Sums of squares for a spin-½ chain of period two with XXX, YIY, ZZZ and YY terms

Each cell n ∈ ℤ has two spins ½, with Pauli matrices (Xₙ, Yₙ, Zₙ) and (X′ₙ, Y′ₙ, Z′ₙ), and

H = Σₙ [XₙX′ₙXₙ₊₁ + YₙYₙ₊₁ + 1.5 ZₙZ′ₙZₙ₊₁ − 0.5 YₙY′ₙ].

Bound the ground-state energy per cell, e, by writing H as a constant plus squares.

Bounds are rounded outwards (lower ones down, upper ones up), but values after ≈ are rounded to the nearest. Gaps come from the printed numbers.

Term by term, e ≥ −4. Anticommuting terms do better: (X₁X′₁X₂ + 1.5Z₁Z′₁Z₂ + Y₂Y₃)² = 4.25, which leaves −0.5Y₁Y′₁, so e ≥ −√4.25 − 0.5 ≥ −2.562.

A square A†A has a nonnegative mean, and a Pauli string's lies in [−1, 1]. Write ≃ for equality once summed over translates.
A = 5 − Y₂Y′₂ + 2Y₂Y₃ + 2X₁X′₁X₂ + 3Z₁Z′₁Z₂ has A†A = 43 − 10Y₂Y′₂ − 4Y′₂Y₃ + 20Y₂Y₃ + 20X₁X′₁X₂ + 30Z₁Z′₁Z₂ ≃ 43 − 10Y₁Y′₁ − 4Y′₁Y₂ + 20Y₁Y₂ + 20X₁X′₁X₂ + 30Z₁Z′₁Z₂.
The summand of H is then ≃ 0.05 A†A − 2.15 + 0.2 Y′₁Y₂, so e ≥ −2.15 − 0.2 = −2.35.

A better choice:
B = 10 − 3Y₂Y′₂ + 4Y₂Y₃ + 4X₁X′₁X₂ + 6Z₁Z′₁Z₂ has B†B = 177 − 60Y₂Y′₂ − 24Y′₂Y₃ + 80Y₂Y₃ + 80X₁X′₁X₂ + 120Z₁Z′₁Z₂ ≃ 177 − 60Y₁Y′₁ − 24Y′₁Y₂ + 80Y₁Y₂ + 80X₁X′₁X₂ + 120Z₁Z′₁Z₂.
C = 5 + 2Y′₁Y₂ + 2Y₁Y₂ + 2X₂X′₂X₃ + 3Z₂Z′₂Z₃ has C†C = 46 + 8Y₁Y′₁ + 20Y′₁Y₂ + 20Y₁Y₂ + 20X₂X′₂X₃ + 30Z₂Z′₂Z₃ ≃ 46 + 8Y₁Y′₁ + 20Y′₁Y₂ + 20Y₁Y₂ + 20X₁X′₁X₂ + 30Z₁Z′₁Z₂.
The summand of H is then ≃ (1/104) B†B + (3/260) C†C − 1161/520 − (1/65) Y₁Y′₁, so e ≥ −1161/520 − 1/65 = −1169/520 ≈ −2.2481.

Matrix-product states of bond dimension χ give e ≤ −1.874 (χ = 2), −2.037 (χ = 4) and −2.061 (χ = 8 to 32). From its unrounded means, the best has ⟨B†B⟩ = 15.2 and ⟨C†C⟩ = 3.2. With their weights these contribute 0.146 + 0.037 = 0.183 to its excess of about 0.187 over −1169/520, and the leftover strings the rest. The best product state found has −1.500, which puts the correlation energy at about 0.561. Gaps to −2.061 below are fractions of that.

A semidefinite program finds the best squares built from all strings, of limited length, in a window of sites (ordered 1, 1′, 2, …), with leftover terms of H bounded by their size:

most factors | most sites spanned | window | strings | e ≥ | gap | time
1 | 1 | 4 | 13 | −4 | 346% | 0.02 s
1 | 1 | 12 | 37 | −4 | 346% | 0.02 s
2 | 2 | 4 | 40 | −3.537 | 263% | 0.02 s
2 | 2 | 10 | 112 | −3.537 | 263% | 0.04 s
2 | 3 | 6 | 100 | −2.448 | 69% | 0.05 s
3 | 3 | 4 | 112 | −2.871 | 144% | 0.04 s
3 | 3 | 6 | 208 | −2.208 | 26% | 0.1 s
2 | 3 | 10 | 184 | −2.448 | 69% | 0.06 s
3 | 3 | 8 | 304 | −2.200 | 25% | 0.2 s
3 | 3 | 12 | 496 | −2.176 | 20% | 0.4 s
3 | 4 | 6 | 397 | −2.131 | 12% | 0.2 s
4 | 4 | 6 | 640 | −2.130 | 12% | 0.4 s
4 | 4 | 8 | 1024 | −2.116 | 9.8% | 2 s

So −2.116 ≤ e ≤ −2.061. The lower bound comes from the row (4, 4, 8), by a separate certificate that is not printed.

uncertified mean | best row's optimum | trial state
XₙX′ₙXₙ₊₁ | −0.238 | −0.217
YₙYₙ₊₁ | −0.690 | −0.671
ZₙZ′ₙZₙ₊₁ | −0.572 | −0.522
YₙY′ₙ | 0.660 | 0.781
Y′ₙYₙ₊₁ | −0.660 | −0.781